Two coupled potential curves

(a) A particle on the line with two internal states has H = −d²/dx² + [[V₁, C], [C, V₂]] (ħ²/2m = 1), with V₁ = x², V₂ = 9x² − x + 4 and C = x/2. Enclose its lowest energy E₀.
(b) As in (a), with C = 2x.

Bounds are rounded outwards (lower ones down, upper ones up). Gaps and percentages come from the rounded numbers as printed.

(a) Each channel obeys −d²/dx² ≥ W′ − W² with a W of its own. So with Uᵢ = Vᵢ + Wᵢ′ − Wᵢ², H ≥ E if U₁ > E and (U₁ − E)(U₂ − E) ≥ C² everywhere.

Take W₁ = W₂ = x, and E = 19/20. Then
  U₁ − E = 1/20
  U₂ − E = 8x² − x + 81/20
  (U₁ − E)(U₂ − E) − C² = 3x²/20 − x/20 + 81/400 = (3/20)(x − 1/6)² + 119/600
so E₀ ≥ 19/20 = 0.95.

Upper bound. Put exp(−a(x − bᵢ)²/2) in channel i, with overlap exp(−a(b₁ − b₂)²/4). For a = 1, b₁ = 0 and b₂ = 1, the channels' energies are 1/2 + 1/2 = 1 and 1/2 + 9/2 + 12 = 17, and their coupling is e^(−1/4)/4. So E₀ ≤ 9 − √(8² + e^(−1/2)/16) < 0.998.

So 0.950 ≤ E₀ ≤ 0.998, a gap of 4.8% of the height above the lower adiabatic curve's minimum (0.992). Numerically (uncertified) E₀ ≈ 0.9916. On the same scale the lower bound misses it by 4.2%, and the upper by 0.65%.

(b) Take W₁ = 4x/5 and W₂ = x, and E = 2/3. Then
  U₁ − E = 9x²/25 + 2/15
  U₂ − E = 8x² − x + 13/3
  (U₁ − E)(U₂ − E) − C² = 72x⁴/25 − 9x³/25 − 103x²/75 − 2x/15 + 26/45 = (72/25)(x² − x/16 − 1/4)² + (133/2400)(x − 268/133)² + 1034/5985
so E₀ ≥ 2/3 > 0.666.

For a = 1, b₁ = 0 and b₂ = 1, the channels' energies are 1/2 + 1/2 = 1 and 1/2 + 9/2 + 12 = 17, and their coupling is e^(−1/4). So E₀ ≤ 9 − √(8² + e^(−1/2)) < 0.963.

So 0.666 ≤ E₀ ≤ 0.963, a gap of 34% of the height above the lower adiabatic curve's minimum (0.863). Numerically (uncertified) E₀ ≈ 0.8629. On the same scale the lower bound misses it by 23%, and the upper by 12%.